Bounds on ground-state correlations in the Kondo lattice model on the square lattice at n = 1

Spin-½ electrons move on an infinite two-dimensional lattice. Each site i also has a localized spin ½, labelled i′. The bond vectors, in the lattice basis, are (1,0), (0,1). Each site has four bonds.

  H = −Σ_bonds t T_ij + Σ_sites J_K S_i·S_i′,

with T_ij = Σ_σ (c†_iσ c_jσ + h.c.), q_i = n_i − 1 and S_i the spin at i. Here t = 1 and J_K = −4. There is n = 1 electron per site, and e is the ground-state energy per site. What can be proved about ⟨S(00)·S(00′)⟩ and ⟨q(00)²⟩ and about other local means, in any ground state averaged over the translations and point symmetries of H? Sites are named by position, so 10 is the site at (1,0).

Bounds and proved ranges are rounded outwards (lower ends down, upper ends up). Percentages and ratios come from the printed numbers.

Averaging also over spin rotations and the particle–hole symmetry changes none of the means bounded here. The state's expectation values (moments) have the given density, and obey four more kinds of constraint. Minimizing and maximizing a mean over all symmetric moments that do so is a semidefinite program, whose dual certifies the range.

Positivity: ⟨O†O⟩ ≥ 0 for every O on one bond, and for all linear combinations of the following. Operators are taken from windows: those of radius 0 to 2, counted in bonds, around the sites 00 01 hold 2, 8 and 18 sites. The largest supplies c_i; {b_i, S_i′ c_i}. That of radius 1 supplies S_i; {n_i, n_i², S_i S_i′}; c_i c_i; c†_i c_j; c_i c_j; q_i c_j; S_i c_j; c†_i c_j c_j; S_i S_j; q_i c_l. Here a pair i, j is a bond; l is two bonds from i; b_iσ = (2n_i,−σ − 1)c_iσ. Adjoints and all spin components are included, and an index may be primed. These involve 805 moments and give e ≥ −2.200.

Energy: a ground state lies below every trial state. Uncorrelated sites, filled at random so as to minimize just the on-site terms, have energy −1. A Fermi sea among frozen local spins (hardly any net spin) gives e ≤ −2.025. Separate strips holding 4/5 of the bonds, in matrix-product states of bond dimension 120, give e ≤ −1.869. So the moments' energy is held below −2.025.

Stationarity: ⟨[H, O]⟩ = 0 for every number-conserving O. A search among O of low degree gave eight independent equations with no new moments, raising the bound to −2.199.

Stability: the state is a ground state of H − μN for some chemical potential μ, so ⟨O†[H − μN, O]⟩ ≥ 0. This is imposed for linear combinations of one-site operators from the window of radius 1. Particle–hole symmetry allows μ = 0, so they may add or remove particles. For Hermitian O it is the sum rule ⟨[O, [H, O]]⟩ ≥ 0:
  O = q(00) gives 4⟨T(00,01)⟩ ≥ 0;
  O = Sᶻ(00) gives (8/3)⟨S(00)·S(00′)⟩ + ⟨T(00,01)⟩ ≥ 0.

The table has the proved ranges as constraints are added, and then as some are weakened again.
constraints | ⟨S(00)·S(00′)⟩ | ⟨q(00)²⟩ | seconds
single bonds and energy | −0.323 to 0.245 | 0.022 to 0.933 | 0.1
positivity and energy | 0.067 to 0.207 | 0.165 to 0.604 | 9
+ stationarity | 0.072 to 0.180 | 0.245 to 0.556 | 9
+ stability | 0.081 to 0.180 | 0.245 to 0.555 | 10
no energy ceiling | 0.054 to 0.209 | 0.142 to 0.666 | 9
no energy ceiling and no stability | −0.689 to 0.250 | 0.000 to 1.000 | 6
For ⟨S(00)·S(00′)⟩, stationarity narrows the range by 23%, and stability then narrows it by 8.3%. With no ceiling it is 1.6 times as wide, and there stability cuts 83% of the range. For ⟨q(00)²⟩, stationarity narrows the range by 29%. With no ceiling it is 1.7 times as wide, and there stability cuts 48% of the range.

With all constraints, and P_ij = c†_i↑ c†_i↓ c_j↓ c_j↑ + h.c., the proved ranges are these, beside uncertified values.
mean | bonds apart | proved range | best trial state
⟨q(00)²⟩ | 0 | 0.245 to 0.555 | 0.315
⟨T(00,01)⟩ | 1 | 0.653 to 0.854 | 0.709
⟨S(00)·S(00′)⟩ | 0 | 0.081 to 0.180 | 0.152
⟨S(00)·S(01)⟩ | 1 | −0.236 to 0.045 | −0.139
⟨S(00′)·S(01′)⟩ | 1 | −0.369 to 0.250 | −0.250
⟨S(00′)·S(11′)⟩ | 2 | −0.703 to 0.250 | 0.250
⟨S(00)·S(20)⟩ | 2 | −0.339 to 0.250 | 0.092
⟨S(00′)·S(20′)⟩ | 2 | −0.719 to 0.250 | 0.250
⟨S(00)·S(11)⟩ | 2 | −0.289 to 0.250 | 0.094
⟨q(00) q(01)⟩ | 1 | −0.256 to 0.111 | −0.063
⟨q(00) q(11)⟩ | 2 | −0.215 to 0.211 | −0.007
⟨q(00) q(20)⟩ | 2 | −0.276 to 0.272 | −0.0003
⟨P(00,01)⟩ | 1 | −0.083 to 0.221 | 0.063

The sign of the spin correlation is ferromagnetic for ⟨S(00)·S(00′)⟩, and left open for ⟨S(00)·S(01)⟩, ⟨S(00′)·S(01′)⟩, ⟨S(00′)·S(11′)⟩, ⟨S(00)·S(20)⟩, ⟨S(00′)·S(20′)⟩ and ⟨S(00)·S(11)⟩. The energy itself is known to 17% of the 1.025 gained over the uncorrelated sites: −2.199 ≤ e ≤ −2.025.